Is there a gap in a chain of 3 species with biased exchange?

Each site of an infinite chain has the states |0⟩, |1⟩, |2⟩, and H = Σhᵢ, where hᵢ acts on 2 consecutive sites as P₁ + P₂ + (1/4)P₃, with orthogonal projectors on
P₁: 2|01⟩ − 3|10⟩
P₂: |02⟩ − 2|20⟩
P₃: |22⟩
Bound Δ, the infimum of the positive spectrum over all finite defects and domain walls between zero-energy states.

All bounds are rounded outwards (lower ones down, upper ones up). The percentage after “at least” comes from the printed bounds, and is rounded down.

The moves conserve the counts N(1) and N(2). Up to period 3, the repeating patterns on which no term acts are 0, 1, 12 and 112.

Upper bounds. H maps a finite defect in such patterns only to other shapes and positions of it, and any positive level among these is at least Δ (z is the Bloch phase per step, tried at ±1). A search of hundreds of defects for low levels gave these examples:
- …000 2 000… only hops, in steps of 1. On it 5H = 5 − 2z − 2z⁻¹. At z = 1 this is 1/5.
- …1212 0 1212… and …2121 0 2121… form a closed class, which travels in steps of 2. On it 65H = [[72,−26−30z⁻¹], [−26−30z,58]]. At z = 1 the lowest level is (65 − 7√65)/65 ≤ 0.1318.
- …000 1 000… only hops, in steps of 1. On it 13H = 13 − 6z − 6z⁻¹. At z = 1 this is 1/13.

On 3 sites, h₁+h₂ splits the strings on which it acts into connected classes:
001 010 100 (and 1 more with this spectrum): [[4,−6,0], [−6,13,−6], [0,−6,9]]/13, eigenvalues 0, 7/13, 19/13
002 020 200: [[1,−2,0], [−2,5,−2], [0,−2,4]]/5, eigenvalues 0, 3/5, 7/5
012 102 120: [[20,−30,0], [−30,58,−26], [0,−26,52]]/65, characteristic polynomial x(65x² − 130x + 56), eigenvalues 0, (65 − 3√65)/65, (65 + 3√65)/65
021 201 210: [[13,−26,0], [−26,72,−30], [0,−30,45]]/65, characteristic polynomial x(65x² − 130x + 49), eigenvalues 0, (65 − 4√65)/65, (65 + 4√65)/65
022 202 220: [[9,−8,0], [−8,20,−8], [0,−8,21]]/20, characteristic polynomial 400x³ − 1000x² + 661x − 93, eigenvalues 0.192, 0.804, 1.50
122 (and 1 more with this spectrum): 1/4
222: 1/2

Lower bounds. Let εₘ be the least nonzero level of m consecutive terms with open ends. Terms more than 1 apart commute, so their products are ≥ 0, and ‖h‖ ≤ 1. Squaring the block and adding its translates, as Knabe did, then gives Δ ≥ (mεₘ − 1)/(m − 1), which no length below makes positive. Gosset and Mozgunov's weights j(m + 1 − j) on the terms give (ε₇ − 1/12) at m = 7. A semidefinite program also finds a γ for which H² − γH splits into positive m-term pieces and positive distant products, so Δ ≥ γ.
m | largest matrix | εₘ ≥ | in the class of | Gosset–Mozgunov | unknowns in the program | γ | seconds
2 | 3 | 0.1923 | 022 | none | 3 | 0.0769230 | 0.04
3 | 6 | 0.1733 | 0022 | none | – | not run | 0.02
4 | 10 | 0.1657 | 00022 | none | – | not run | 0.05
5 | 20 | 0.1623 | 000022 | 0.0212 | – | not run | 0.1
6 | 35 | 0.1607 | 0000022 | 0.0555 | – | not run | 0.3
7 | 70 | 0.1419 | 02111111 | 0.0585 | – | not run | 0.7

A short certificate, checked exactly, is M = {h₁,h₂} + ΣᵢΣ_P aᵢ(P) g(P) Pᵢ ≥ 0, where h = Σg(P) P:
projector | g | a₁, a₂ | g − Σa
P₁ | 1 | 6/13, 6/13 | 1/13
P₂ | 1 | 3/5, 21/65 | 1/13
P₃ | 1/4 | 0, 9/52 | 1/13
The anticommutators have total weight 1 at distance 1, as in H², and farther terms commute and have products ≥ 0. So the translates of M add up to at most H² − (1/13)H, and Δ ≥ 1/13. On each class of connected states on which a term acts, M is
001 010 100 (and 1 more with this spectrum): [[24,−60,36], [−60,150,−90], [36,−90,54]]/169, eigenvalues 0 (×2), 228/169
002 020 200: [[21,−68,52], [−68,227,−182], [52,−182,156]]/325, characteristic polynomial x(8125x² − 10100x + 231), eigenvalues 0, 0.0233, 1.22
012 102 120: [[600,−1290,780], [−1290,2793,−1716], [780,−1716,1092]]/4225, characteristic polynomial x(54925x² − 58305x + 504), eigenvalues 0, 0.00872, 1.05
021 201 210: [[507,−1534,780], [−1534,4708,−2460], [780,−2460,1350]]/4225, characteristic polynomial x(4225x² − 6565x + 98), eigenvalues 0, 0.0151, 1.54
022 202 220: [[1369,−2184,832], [−2184,4496,−2856], [832,−2856,3424]]/5200, eigenvalues 0.0135, 0.301, 1.47
122: 9/208
221: 0
222: 35/208

The certificate meets the last defect's level, so Δ = 1/13 exactly. The level ε₇ exceeds Δ by at least 84%.